Sums of squares for a spin-½ chain with XIX, ZZ and Z terms

Each site n ∈ ℤ has a spin ½, with Pauli matrices Xₙ, Yₙ, Zₙ, and

H = Σₙ [XₙXₙ₊₂ + 0.5 (ZₙZₙ₊₁ + Zₙ)].

Bound the ground-state energy per site, e, by writing H as a constant plus squares.

Bounds are rounded outwards (lower ones down, upper ones up), but values after ≈ are rounded to the nearest. Gaps come from the printed numbers.

Term by term, e ≥ −2. Anticommuting terms do better: (X₁X₃ + 0.5Z₁Z₂)² = 1.25, which leaves 0.5Z₁, so e ≥ −0.5 − √1.25 ≥ −1.619.

A square A†A has a nonnegative mean, and a Pauli string's lies in [−1, 1]. Write ≃ for equality once summed over translates.
A = 7 + 2Z₁ + 3Z₁Z₂ + 6X₁X₃ has A†A = 98 + 28Z₁ + 12Z₂ + 42Z₁Z₂ + 84X₁X₃ ≃ 98 + 40Z₁ + 42Z₁Z₂ + 84X₁X₃.
The summand of H is then ≃ (1/84) A†A − 7/6 + (1/42) Z₁, so e ≥ −7/6 − 1/42 = −25/21 ≈ −1.1905.

A better choice:
B = 3X₁X₃ + Y₁Y₃ − 3X₃X₅ has B†B = 19 − 6Z₁Z₃ − 18X₁X₅.
C = 12 + 4Z₃ + 3Z₂Z₃ + 3Z₃Z₄ + 5X₁X₃ + 6X₃X₅ has C†C = 239 + 24Z₂ + 96Z₃ + 24Z₄ + 72Z₂Z₃ + 72Z₃Z₄ + 120X₁X₃ + 18Z₂Z₄ + 144X₃X₅ + 60X₁X₅ ≃ 239 + 144Z₁ + 144Z₁Z₂ + 264X₁X₃ + 18Z₁Z₃ + 60X₁X₅.
The summand of H is then ≃ (1/96) B†B + (1/288) C†C − 37/36 + (1/12) X₁X₃ − (1/48) X₁X₅, so e ≥ −37/36 − 1/12 − 1/48 = −163/144 ≈ −1.1319.

Matrix-product states of bond dimension χ give e ≤ −1.0730 (χ = 2) and −1.0735 (χ = 4 to 32). From its unrounded means, the best has ⟨B†B⟩ = 1.69 and ⟨C†C⟩ = 9.9. With their weights these contribute 0.0176 + 0.0344 = 0.0520 to its excess of about 0.0584 over −163/144, and the leftover strings the rest. The best product state found has −1.0417, which puts the correlation energy at about 0.0318. Gaps to −1.0735 below are fractions of that.

A semidefinite program finds the best squares built from all strings, of limited length, in a window of sites, with leftover terms of H bounded by their size:

most factors | most sites spanned | window | strings | e ≥ | gap | time
1 | 1 | 4 | 13 | −1.542 | 15× | 0.02 s
1 | 1 | 12 | 37 | −1.536 | 15× | 0.02 s
2 | 2 | 4 | 40 | −1.162 | 278% | 0.03 s
2 | 2 | 10 | 112 | −1.121 | 149% | 0.08 s
2 | 3 | 6 | 100 | −1.097 | 74% | 0.06 s
3 | 3 | 4 | 112 | −1.162 | 278% | 0.05 s
3 | 3 | 6 | 208 | −1.087 | 42% | 0.2 s
2 | 3 | 10 | 184 | −1.088 | 46% | 0.2 s
3 | 3 | 8 | 304 | −1.0799 | 20% | 0.8 s
3 | 3 | 12 | 496 | −1.0777 | 13% | 6 s
3 | 4 | 6 | 397 | −1.087 | 42% | 0.7 s
4 | 4 | 6 | 640 | −1.087 | 42% | 3 s

So −1.0777 ≤ e ≤ −1.0735. The lower bound comes from the row (3, 3, 12), by a separate certificate that is not printed.

uncertified mean | best row's optimum | trial state
XₙXₙ₊₂ | −0.929 | −0.939
ZₙZₙ₊₁ | −0.123 | −0.103
Zₙ | −0.173 | −0.166
ZₙZₙ₊₂ | 0.136 | 0.081
XₙXₙ₊₄ | 0.922 | 0.935